⁶¹Zn in the p3/2–f5/2–p1/2–g9/2 shell model with pairing and quadrupole forces, spin 5/2

⁶¹Zn is modelled as two protons and three neutrons outside an inert ⁵⁶Ni core, in the finite basis of the orbits 1p3/2, 0f5/2, 1p1/2 and 0g9/2 at ε = 0, 0.8, 1.1 and 3.5 MeV. They interact only through isovector pairing of time-reversed states, with G = 0.2 MeV (so that a J = 0 pair in one orbit gains (j + ½)G), and the force −0.1 MeV·(r₁r₂/b²)² P₂(cos θ₁₂) between distinct nucleons, for oscillator orbitals of length b. Bound E, the lowest of the 3,101 levels with spin I = 5/2 and either parity.

Bounds are rounded outwards (lower ones down, upper ones up). Gaps come from the printed numbers, and each set of other percentages is rounded to sum to 100%, counting any unlisted rest.

Some diagonal elements of the interaction V, in MeV:
p3/2–p3/2, J = 0…3: −0.81, −0.08, 0.24, −0.08
p3/2–f5/2, J = 1…4: −0.35, 0.10, 0.20, −0.15 (T = 0) and −0.30, −0.01, 0.31, −0.08 (T = 1)
f5/2–f5/2, J = 0…5: −1.06, −0.30, −0.05, 0.19, 0.23, −0.17
Between J = 0 pairs in p3/2, f5/2, p1/2, g9/2, V ≈ [−0.81, −0.59, −0.86, −0.63; −0.59, −1.06, −0.83, −0.77; −0.86, −0.83, −0.20, −0.45; −0.63, −0.77, −0.45, −1.73].

Average over all determinants of protons (p3/2)², neutrons (p3/2)³. Pair counts times means of the unrounded V, isospin 0 then 1, are 3.75·(−0.081) + 6.25·0.068 for p3/2–p3/2. With Σε = 0, this centroid, taken without regard to spin, is 0.12.

H is the sum over 10 pairs of V + (ε₁ + ε₂)/4, whose lowest eigenvalues, with their (J, T), are at least −2.429 (0⁺, 1), −0.746 (1⁺, 0), −0.633 (1⁺, 0) and −0.467 (2⁺, 0). So E ≥ 10·(−2.429) ≥ −24.29. By Sasaki's bound one pair state holds at most (5 − 1)/2 = 2 pairs, so filling the multiplets gives E ≥ 6·(−2.429) + 4·(−0.746) ≥ −17.56.

Minimizing ⟨H⟩ over two-body density matrices that obey necessary conditions gives a lower bound. Coupled to good angular momentum, the matrix has 133 entries, with ⟨I²⟩ = 35/4 (which fixes the spin only on average) and ⟨T²⟩ ≥ 3/4. D, Q and G require ⟨O†O⟩ ≥ 0 for O = aa, a†a† and a†a, and T1 and T2 require ⟨O†O + OO†⟩ ≥ 0 for a†a†a† and a†a†a, in blocks labelled by the rank, parity and isospin of O. Where a row's optimum clearly violates a block not yet imposed, one is named.
conditions | blocks, largest size | E ≥ | gap | violated eigenvalue | time
D | 26, 6 | −17.64 | 351% | G(1⁺, 0): −0.77 | 40 ms
DQ | 52, 6 | −17.64 | 351% | G(1⁺, 0): −0.77 | 80 ms
DG | 58, 9 | −6.56 | 70% | T2(1/2⁻, 1/2): −0.067 | 0.1 s
DQG | 84, 9 | −6.56 | 70% | T2(1/2⁻, 1/2): −0.067 | 0.2 s
+T1 | 130, 34 | −6.56 | 70% | T2(1/2⁻, 1/2): −0.067 | 0.9 s
+T2 | 181, 102 | −5.39 | 40% | – | 9.9 s
From above, diagonalization in the better parity sector (12,935 states, 0.4 s) gives −3.82. So −5.39 ≤ E ≤ −3.82 MeV, with the lower bound from the +T2 row, whose own certificate isn't printed. Gaps to that upper bound are shares of 3.94 MeV, the trial state's gain below the centroid.

In the trial state, the DQG certificate's squares make up its gap of 2.74 MeV (G 80%, D 20%). Of its 32 G blocks, these matter most. Listed, from unrounded values, are the lowest eigenvalue at the DQ optimum, the MeV lost if the block is dropped, its squares' value in the trial state, and the main transitions in its leading square.
block | eigenvalue | loss | value | transitions
(1⁺, 0) | −0.77 | 1.2 | 0.58 | 41% p3/2→p3/2, 27% f5/2→p3/2, 11% g9/2→g9/2
(3⁺, 0) | −0.68 | 0.16 | 0.36 | 42% g9/2→g9/2, 22% f5/2→f5/2, 16% f5/2→p1/2
(2⁺, 0) | −0.73 | 0.076 | 0.26 | 45% f5/2→p3/2, 24% f5/2→p1/2, 17% p3/2→f5/2
(1⁺, 1) | −0.09 | 0.060 | 0.41 | 36% f5/2→p3/2, 25% p1/2→p1/2, 12% g9/2→g9/2
(4⁺, 0) | −0.42 | 0.045 | 0.14 | 72% f5/2→p3/2, 28% p3/2→f5/2
(5⁻, 0) | −0.10 | 0.036 | 0.05 | 93% g9/2→p1/2
(4⁻, 0) | −0.10 | 0.029 | 0.05 | 94% g9/2→p1/2
(5⁺, 0) | −0.28 | 0.028 | 0.24 | 96% g9/2→g9/2, 4% f5/2→f5/2

The orbits' occupations (uncertified), and the number of pairs in the fullest J = 0 isotriplet:
optimum | p3/2 | f5/2 | p1/2 | g9/2 | pairs
DQ | 1.82 | 1.11 | 1.03 | 1.04 | 8.47
DQG | 2.40 | 1.54 | 0.89 | 0.17 | 2.56
+T1 | 2.40 | 1.54 | 0.89 | 0.17 | 2.56
+T2 | 2.53 | 1.58 | 0.70 | 0.19 | 2.08
diagonalization | 2.74 | 1.50 | 0.71 | 0.05 | 1.66

With ⟨H⟩ ≤ −3.81 (just above the upper bound) added, the last rung proves that the lowest state has, on average, 0.73 to 4.35 nucleons in p3/2, 0.12 to 3.41 in f5/2, 0.01 to 2.20 in p1/2 and 0.00 to 1.18 in g9/2. So p3/2 holds at least 0.65 fewer than the 5 of simple filling.